Two-electron density-matrix bounds for nitromethane (CH₃NO₂), (10e, 9o)

The model geometry is Cs, with these bond lengths in Å: C–N 1.49; each N–O 1.21; C–H1, C–H3 1.09; C–H2 1.09. Angles: O1–N–C 117°, H2–C–N 107°, H1–C–N 108°. Dihedrals: H2–C–N–O1 −89°, H1–C–N–O1 30°, H3–C–N–O1 152°. H is the Coulomb Hamiltonian of 10 electrons in the 9 natural orbitals of a ¹A′ CASSCF/cc-pVDZ solution, with 11 inner orbitals (7 a′, 4 a″) kept full. This finite model is defined by its integrals in double precision, and its lower bounds say nothing about the continuum.

Orbitals (Cs labels; main atomic weights):
1 (a′): π(N–O); N 2p 56%, O 2p 40%
2 (a′): σ(C–H); C 2s 40%, H1/H3 1s 30%
3 (a″): σ(C–H1, C–H3); C 2p 57%, H1/H3 1s 42%
4 (a′): σ(C–H2); C 2p 54%, H2 1s 28%
5 (a″): nonbonding; O 2p 99%
6 (a′): π*(N–O); O 2p 55%, N 2p 41%
7 (a′): σ*(C–H2); C 2p 37%, H2 1s 35%
8 (a″): σ*(C–H1, C–H3); H1/H3 1s 55%, C 2p 37%
9 (a′): σ*(C–H); C 2s 37%, H1/H3 1s 33%

The determinant Φ with occupations |222220000⟩ lies at −243.6759 hartree. E is H's lowest singlet eigenvalue, in millihartree (mEh) from there, and −E will be called the correlation energy. How closely does each positivity condition bound E, and what does it forbid?

Energy bounds are rounded outwards (lower ones down, upper ones up). The gaps and percentages that follow come from the printed numbers, and are rounded down where marked ≥.

⟨H⟩ is linear in the one- and two-electron density matrices (the moments), so its minimum under conditions that every state obeys is a lower bound, here certified in interval arithmetic. The minimizing moments are called the optimum. With annihilators a, occupations n = a†a and their total N, ⟨B†B⟩ ≥ 0 for any linear combination B of monomials aa (D), a†a† (Q) or a†a (G). For aaa (T1) or a†aa (T2), the three-electron terms cancel in ⟨B†B + BB†⟩ ≥ 0. The moments are spin-invariant, and obey the sum rules ⟨X(N − 10)⟩ = ⟨XS_z⟩ = 0 for X = 1 or a†a. So the 10 electrons form 15 singlet and 30 triplet pairs, and the 8 holes 10 and 18. The 918 distinct moments fill blocks of these sizes.
operators | A′ | A″
D, Q, spin 0 | 27 | 18
D, Q, spin 1 | 18 | 18
G, spin 0 | 45 | 36
G, spin 1 | 45 | 36
T1, spin 1/2 | 124 | 116
T1, spin 3/2 | 38 | 46
T2, spin 1/2 | 378 | 351
T2, spin 3/2 | 162 | 162

H couples Φ by V = 178 mEh to a function with occupations |222202000⟩ that lies Δ = 657 above it, so those two alone reach about Δ/2 − √(V² + Δ²/4) = −45. Full CI (2,688 ¹A′ functions) gives a state Ψ with the leading weights |222220000⟩ 0.914, |222202000⟩ 0.051, |022222000⟩ 0.0059, |211220011⟩ 0.0046, |212120101⟩ 0.0044, |220220020⟩ 0.0039 and occupations 1.987, 1.984, 1.979, 1.979, 1.895, 0.119, 0.019, 0.019, 0.019. Ψ proves E ≤ −109.8789 and is numerically exact, so a lower bound's gap to that is its own slack. Among cheaper upper bounds, CISD (123 functions) gives −104.1, CISDT (545 functions) gives −104.4 and CISDTQ (1,401 functions) gives −109.761.

In the ladder, Pauli caps each spin orbital at one electron. An eigenvalue is the least value of a condition's mean square over B with coefficients of norm 1, and the last column has those below −10⁻⁵ of the next two conditions, at each optimum.
conditions | E ≥ | gap | gap over −E | seconds | eigenvalues
D | −6418 | 6308.1211 | 5741% | 1 | Q −3.8, G −19
D+Pauli | −4801 | 4691.1211 | 4269% | 1 | Q −1.0, G −8.0
DQ | −318 | 208.1211 | 189% | 1.0 | G −0.84, T1 −0.13
DG | −138.0 | 28.1211 | 26% | 1.5 | Q −0.079, T1 −0.079
DQG | −115.32 | 5.4411 | 5.0% | 1.7 | T1 −0.0054, T2 −0.016
DQG+T1 | −111.220 | 1.3411 | 1.2% | 3.8 | T2 −0.0070
DQG+T2 | −109.9788 | 0.0999 | 0.091% | 29 | –
DQG+T1+T2 | −109.9786 | 0.0997 | 0.091% | 28 | –

D alone lets orbital 2 [σ(C–H)] hold 4.47 electrons, and Pauli closes 26% of the D gap.

The D+Pauli optimum violates Q, for example on orbital 5 [nonbonding]. For B = a†₅↑a†₅↓, B†B = (1−n₅↑)(1−n₅↓) = 1 − n₅↑ − n₅↓ + n₅↑n₅↓ has the mean 0.052 in Ψ, but −0.999 in that optimum. In all, Q closes 96% of the D+Pauli gap. Imposing this inequality alone gives E ≥ −4397, or 9.0% of the gain from Q.

The DQ optimum violates G, for example on orbitals 6 [π*(N–O)] and 7 [σ*(C–H2)]. For B = a†₆↑a₇↓, B†B = (1−n₆↑)n₇↓ = n₇↓ − n₆↑n₇↓ has the mean 0.009 in Ψ, but −0.031 in that optimum. In all, G closes 97% of the DQ gap. Imposing this inequality alone gains next to nothing. All of G on these 2 orbitals gains next to nothing.

The DG optimum violates Q, for example on orbitals 5 [nonbonding] and 6 [π*(N–O)]. Take B₁ = a†₆↑a†₆↓ and B₂ = a†₅↑a†₅↓.
rounded mean of | Ψ | DG
B₁†B₁ = (1−n₆↑)(1−n₆↓) = 1 − n₆↑ − n₆↓ + n₆↑n₆↓ | 0.940 | 0.900
B₂†B₂ = (1−n₅↑)(1−n₅↓) = 1 − n₅↑ − n₅↓ + n₅↑n₅↓ | 0.052 | 0.040
B₁†B₂ = a₆↓a₆↑a†₅↑a†₅↓ = a†₅↑a†₅↓a₆↓a₆↑ | −0.222 | −0.238
For B = B₁ + 3B₂, the last column gives ⟨B†B⟩ = 0.900 + 9×0.040 − 6×0.238 = −0.168, against 0.076 in Ψ. In all, Q closes 81% of the DG gap. Imposing this 2×2 block alone gives E ≥ −135.2, or 12% of the gain from Q. All of Q on these 2 orbitals gives E ≥ −135.1, or 13% of that gain.

The DQG optimum violates T1, for example on orbitals 2 [σ(C–H)], 5 [nonbonding] and 9 [σ*(C–H)]. For B = a₉↑a₅↑a₂↑ (braces are anticommutators), {B†, B} = n₂↑n₅↑n₉↑ + (1−n₂↑)(1−n₅↑)(1−n₉↑) = 1 − n₂↑ − n₅↑ − n₉↑ + n₂↑n₅↑ + n₂↑n₉↑ + n₅↑n₉↑ has the mean 0.004 in Ψ, but −0.004 in that optimum. In all, T1 closes 75% of the DQG gap. Imposing this inequality alone gives E ≥ −115.30, or 0.5% of the gain from T1. All of T1 on these 3 orbitals gives E ≥ −115.30, or 0.5% of that gain.

The DQG optimum violates T2, for example on orbitals 5 [nonbonding], 6 [π*(N–O)] and 9 [σ*(C–H)]. Take B₁ = a†₅↓a₉↓a₆↑ and B₂ = a†₆↓a₉↓a₅↑.
rounded mean of | Ψ | DQG
{B₁†, B₁} = (1−n₅↓)n₆↑n₉↓ + n₅↓(1−n₆↑)(1−n₉↓) = n₅↓ − n₅↓n₆↑ − n₅↓n₉↓ + n₆↑n₉↓ | 0.932 | 0.946
{B₂†, B₂} = n₅↑(1−n₆↓)n₉↓ + (1−n₅↑)n₆↓(1−n₉↓) | 0.061 | 0.046
{B₁†, B₂} = −[n₉↓ + (1−n₉↓)]a†₆↑a†₆↓a₅↓a₅↑ = −a†₆↑a†₆↓a₅↓a₅↑ | 0.222 | 0.222
In the last column the cross term's size exceeds the Cauchy–Schwarz limit √(0.946×0.046) = 0.209. For B = B₁ − 4B₂, ⟨B†B + BB†⟩ = 0.946 + 16×0.046 − 8×0.222 = −0.094, against 0.132 in Ψ. In all, T2 closes 98% of the DQG gap. Imposing this 2×2 block alone gives E ≥ −115.30, or 0.4% of the gain from T2. All of T2 on these 3 orbitals gives E ≥ −115.30, or 0.4% of that gain.

The DQG+T1 optimum violates T2, for example on orbitals 2 [σ(C–H)], 3 [σ(C–H1, C–H3)], 5 [nonbonding] and 6 [π*(N–O)]. Take B₁ = a†₅↓a₆↓a₆↑, B₂ = n₂↑a₅↑, B₃ = n₃↑a₅↑ and B₄ = n₅↓a₅↑, with {B₁†, B₂} = {B₁†, B₃} = 0.
rounded mean of | Ψ | DQG+T1
{B₁†, B₁} = (1−n₅↓)n₆↑n₆↓ + n₅↓(1−n₆↑)(1−n₆↓) = n₅↓ − n₅↓n₆↑ − n₅↓n₆↓ + n₆↑n₆↓ | 0.99278 | 0.99258
{B₂†, B₂} = n₂↑n₅↑ + n₂↑(1−n₅↑) | 0.99217 | 0.99212
{B₃†, B₃} = n₃↑n₅↑ + n₃↑(1−n₅↑) | 0.98946 | 0.98887
{B₄†, B₄} = n₅↑n₅↓ + (1−n₅↑)n₅↓ | 0.94752 | 0.94739
{B₁†, B₄} = a†₆↑a†₆↓a₅↓a†₅↓a₅↓a₅↑ = a†₆↑a†₆↓a₅↓a₅↑ | −0.22189 | −0.22197
{B₂†, B₃} = n₂↑n₃↑n₅↑ + n₂↑n₃↑(1−n₅↑) = n₂↑n₃↑ | 0.98189 | 0.98169
{B₂†, B₄} = n₂↑n₅↑n₅↓ + n₂↑(1−n₅↑)n₅↓ = n₂↑n₅↓ | 0.94010 | 0.94264
{B₃†, B₄} = n₃↑n₅↑n₅↓ + n₃↑(1−n₅↑)n₅↓ = n₃↑n₅↓ | 0.93754 | 0.94013
For B = 4B₁ − 9B₂ − 7B₃ + 17B₄, the last column gives ⟨B†B + BB†⟩ = 16×0.99258 + 81×0.99212 + 49×0.98887 + 289×0.94739 − 136×0.22197 + 126×0.98169 − 306×0.94264 − 238×0.94013 = −0.20042, against 1.30305 in Ψ. In all, T2 closes 93% of the DQG+T1 gap. Imposing this 4×4 block alone gains next to nothing. All of T2 on these 4 orbitals gives E ≥ −111.214, or 0.5% of the gain from T2.

The optima's moments, here and above, are uncertified. In this selection, n with no arrow counts both spins.
rounded mean of | Ψ | DQG+T1+T2 | DQG+T1 | DQG | DQ
n₁ | 1.987 | 1.987 | 1.986 | 1.986 | 1.940
n₂ | 1.984 | 1.984 | 1.984 | 1.982 | 1.888
n₃ | 1.979 | 1.979 | 1.978 | 1.977 | 1.882
n₄ | 1.979 | 1.979 | 1.978 | 1.977 | 1.884
n₅ | 1.895 | 1.895 | 1.895 | 1.895 | 1.697
n₆ | 0.119 | 0.119 | 0.119 | 0.120 | 0.352
n₇ | 0.019 | 0.020 | 0.020 | 0.023 | 0.121
n₈ | 0.019 | 0.020 | 0.020 | 0.022 | 0.118
n₉ | 0.019 | 0.019 | 0.020 | 0.019 | 0.117
a†₆↑a†₆↓a₅↓a₅↑ | −0.222 | −0.222 | −0.222 | −0.222 | −0.166
a†₆↑a†₆↓a₁↓a₁↑ | −0.075 | −0.075 | −0.076 | −0.077 | −0.110
a†₈↑a†₈↓a₃↓a₃↑ | −0.065 | −0.065 | −0.067 | −0.071 | −0.193

So −109.9786 ≤ E ≤ −109.8789. CISD provably holds at least 104.1/115.32 ≥ 90.2% of the correlation energy by DQG, and 104.1/109.9786 ≥ 94.6% by DQG+T1+T2.